Three proposed lower bounds for three attracting masses, 1, 3 and 9

In the 3D continuum (ħ = 1), three particles with masses 1, 3 and 9 have
H = p₁²/2 + p₂²/6 + p₃²/18 − 5/r₁₂ − 2/r₁₃ − 2/r₂₃.
E is the bottom of the spectrum at zero total momentum.
Test these claims.
(a) The local energy of exp(−15r₁₂/8 − 0.9r₁₃ − 9r₂₃/4) is at least its value for a large triangle, where the 1/r terms vanish and no cosine exceeds 1: E ≥ (−75/8 − 1.8 − 9/2 − 27/4 − 45/8 − 0.9)/4.
(b) E is concave in the inverse masses and couplings, so they may be replaced by their means, 13/27 and 3. Hall and Post's bound then gives E ≥ −(9/8)·3²/(13/27).
(c) Give the pairs 4/13, 10/13 and 12/13 of their own relative kinetic energy, which divides their ground states by those numbers: E ≥ −(75/8)/(4/13) − 1.8/(10/13) − (9/2)/(12/13).

Final and intermediate bounds are rounded outwards (lower ones down, upper ones up) unless marked otherwise, with their coefficients rounded in the safe direction. Gaps come from the printed bounds.

1. A trial state. Any state's mean energy bounds E from above. Put r₁₂ = x + y, r₁₃ = x + z, r₂₃ = y + z, with volume r₁₂r₁₃r₂₃ dx dy dz. For the weight exp(−αx − βy − γz), let Π = αβγ. In units of 1/Π³, the overlap (the integral of 1) is 2(α + β + γ)(αβ + αγ + βγ) − 4Π, and the integral of 1/r₁₂ is 2α²β² + (α + β + γ)Π. By parts, ψ = e^(−F) has ⟨p²⟩ = ⟨∇²F⟩/2. Take ψ = exp(−3r₁₂/2 − r₁₃ − 5r₂₃/2).
ψ² has (α, β, γ) = (5, 8, 7), Π = 280 and overlap 2·20·131 − 4·280 = 4120. 1/r₁₂ gives 2·40² + 5600 = 8800, 1/r₁₃ gives 2·35² + 5600 = 8050 and 1/r₂₃ gives 2·56² + 5600 = 11872.
Then p₁² gives (3/2)·8800 + 8050 = 21250, p₂² gives (3/2)·8800 + (5/2)·11872 = 42880 and p₃² gives 8050 + (5/2)·11872 = 37730. The kinetic energy is (1/2)·21250 + (1/6)·42880 + (1/18)·37730 = 178810/9 and the net attraction is 5·8800 + 2·8050 + 2·11872 = 83844.
Multiplying the exponents by λ gives ⟨H⟩ ≤ 4.8223λ² − 20.350λ. At λ ≈ 2.110, E ≤ −20.350²/(4·4.8223) ≤ −21.46.

2. A bound that holds. Each of these momenta is conjugate to its pair's separation, and is squared using p₁ + p₂ + p₃ = 0:
k₁₂ = 3p₁/4 − p₂/4, k₁₂² = 3p₁²/4 + p₂²/4 − 3p₃²/16
k₁₃ = 2p₁/3 − p₃/3, k₁₃² = 2p₁²/3 − 2p₂²/9 + p₃²/3
k₂₃ = p₂/2 − p₃/2, k₂₃² = −p₁²/4 + p₂²/2 + p₃²/2
The kinetic energy is at least 0.528k₁₂² + 0.216k₁₃² + 0.165k₂₃², term by term:
p₁²: (3/4)·0.528 + (2/3)·0.216 − (1/4)·0.165 ≤ 1/2
p₂²: (1/4)·0.528 − (2/9)·0.216 + (1/2)·0.165 ≤ 1/6
p₃²: −(3/16)·0.528 + (1/3)·0.216 + (1/2)·0.165 ≤ 1/18
As ak² − g/r ≥ −g²/(4a), E ≥ −(25/0.528 + 4/0.216 + 4/0.165)/4 ≥ −22.53.

3. The claims.
(a) comes to −7.24 (rounded down), and is false: the trial state lies at least 14.22 below it. Those exponents are half the cusp values, so −5/(2r₁₂) − 1/r₁₃ − 1/r₂₃ is left over and the local energy has no lower bound.
(b) comes to −21.03 (rounded down), and is false: the trial state lies at least 0.43 below it. Concavity runs the other way: the symmetric system is the mean of the six relabellings of this one, so its energy is at least E.
(c) comes to −37.69 (rounded down), and is sound. At zero total momentum the pairs' kinetic energies add up to the total with the weights (mᵢ + mⱼ)/13, which are 4/13, 10/13 and 12/13.

Result: −22.53 ≤ E ≤ −21.46. Relative to the trial state's total binding, 21.46, the gaps are 5.0% (shared kinetic energy) and 75.6% (claim (c)).